Certified correlations of the spin-½ XX comb

Each cell n ∈ ℤ has spins aₙ and bₙ of length ½ (ħ = 1), and

H = Σₙ [aˣₙaˣₙ₊₁ + aʸₙaʸₙ₊₁ − 2 (aˣₙbˣₙ + aʸₙbʸₙ)].

Bound the mean of O = aᶻₙbᶻₙ, averaged over n, in every ground state, and then other correlations.

Bounds are rounded outwards (lower ones down, upper ones up). Widths come from the printed bounds.

The spectrum of O runs from −0.25 to 0.25. A matrix-product state of bond dimension χ = 32 has energy at most U = −1.0614 per cell. A ground state of H is a trial state for H + tΣₙO, so if that operator's energy is at least L(t), then t⟨O⟩ ≥ L(t) − U.

For t = 1, that operator is the sum of the translates of

K = 0.5 (aˣ₁aˣ₂ + aʸ₁aʸ₂) + 0.5 (aˣ₂aˣ₃ + aʸ₂aʸ₃) − 0.5 (aˣ₁bˣ₁ + aʸ₁bʸ₁) − 1.5 (aˣ₂bˣ₂ + aʸ₂bʸ₂) + aᶻ₂bᶻ₂.

The sectors of K begin at −1.299 for total Sᶻ = ±½, −1.051 for ±3/2 and 0.25 for ±5/2. So ⟨O⟩ ≥ (−1.299 + 1.0614)/1 ≥ −0.238.

For t = −0.5, take

K = 0.6 (aˣ₁aˣ₂ + aʸ₁aʸ₂) + 0.4 (aˣ₂aˣ₃ + aʸ₂aʸ₃) − 0.8 (aˣ₁bˣ₁ + aʸ₁bʸ₁) − 1.2 (aˣ₂bˣ₂ + aʸ₂bʸ₂) − 0.5 aᶻ₁bᶻ₁.

The sectors of K begin at −0.976 for total Sᶻ = ±½, −0.818 for ±3/2 and −0.125 for ±5/2. So ⟨O⟩ ≤ (−0.976 + 1.0614)/(−0.5) ≤ −0.170.

Averaged over translations, any state's density matrix on the consecutive sites a₁, b₁, a₂, b₂, a₃, b₃, a₄, b₄ (written a₁…b₄) has equal marginals on its first and last six spins. Minimizing the energy over all such matrices, at round values of t picked with hindsight from the optimization below, gives:

t | L(t) | ⟨O⟩
−1 | −0.877 | ≤ −0.184
−0.5 | −0.963 | ≤ −0.196
−0.2 | −1.0227 | ≤ −0.193
0.2 | −1.1091 | ≥ −0.239
0.5 | −1.177 | ≥ −0.232
1 | −1.293 | ≥ −0.232

With t optimized for each side, and shown rounded, the interval closes as follows. Each row rests on separate certificates, which are not printed. Widths are fractions of the operator's spectral range.

best cluster tried of each length, by L(0) | L(0) | best t (lower, upper) | ⟨O⟩ | width | time
a₁b₁a₂ | −1.119 | 5.04, −1.14 | −0.245 to −0.116 | 26% | 0.03 s
a₁…b₂ | −1.119 | 5.0, −1.14 | −0.245 to −0.116 | 26% | 0.04 s
a₁…a₃ | −1.074 | 1.32, −0.64 | −0.236 to −0.176 | 12% | 0.06 s
a₁…b₃ | −1.074 | 1.32, −0.64 | −0.236 to −0.176 | 12% | 0.09 s
a₁…a₄ | −1.0652 | 0.61, −0.39 | −0.231 to −0.198 | 6.6% | 0.2 s
a₁…b₄ | −1.0652 | 0.61, −0.39 | −0.231 to −0.198 | 6.6% | 0.5 s

Without any U, a₁…b₄ allows −0.25 to 0.25; with U = −0.74999 (χ = 1), −0.25 to 0.024; with U = −1.031 (χ = 2), −0.248 to −0.154.

The same method bounds other means. The last two columns, from the density matrix that gives L(0) and from the trial state, are uncertified.

operator | spectral range | proved on a₁…b₄ | width | at L(0) | trial state
aˣₙaˣₙ₊₁ + aʸₙaʸₙ₊₁ | 1 | −0.166 to −0.101 | 6.5% | −0.133 | −0.121
aˣₙbˣₙ + aʸₙbʸₙ | 1 | 0.448 to 0.481 | 3.3% | 0.466 | 0.470
aᶻₙbᶻₙ | 0.5 | −0.231 to −0.198 | 6.6% | −0.216 | −0.221
bᶻₙaᶻₙ₊₁ | 0.5 | −0.016 to 0.015 | 6.2% | −0.001 | −0.0003
bˣₙaˣₙ₊₁ + bʸₙaʸₙ₊₁ | 1 | −0.161 to −0.098 | 6.3% | −0.130 | −0.117
aᶻₙaᶻₙ₊₁ | 0.5 | −0.031 to 0.001 | 6.4% | −0.015 | −0.014
bᶻₙbᶻₙ₊₁ | 0.5 | −0.031 to 0.002 | 6.6% | −0.014 | −0.013
bˣₙaˣₙ₊₂ + bʸₙaʸₙ₊₂ | 1 | 0.032 to 0.126 | 9.4% | 0.082 | 0.043
aˣₙaˣₙ₊₂ + aʸₙaʸₙ₊₂ | 1 | 0.032 to 0.125 | 9.3% | 0.081 | 0.042

These averages over n have consequences. The spins aₙ and bₙ are entangled for at least some n, as 0.448 > 0.25, the limit for separable states. The signs of ⟨bᶻₙaᶻₙ₊₁⟩, ⟨aᶻₙaᶻₙ₊₁⟩ and ⟨bᶻₙbᶻₙ₊₁⟩ stay open.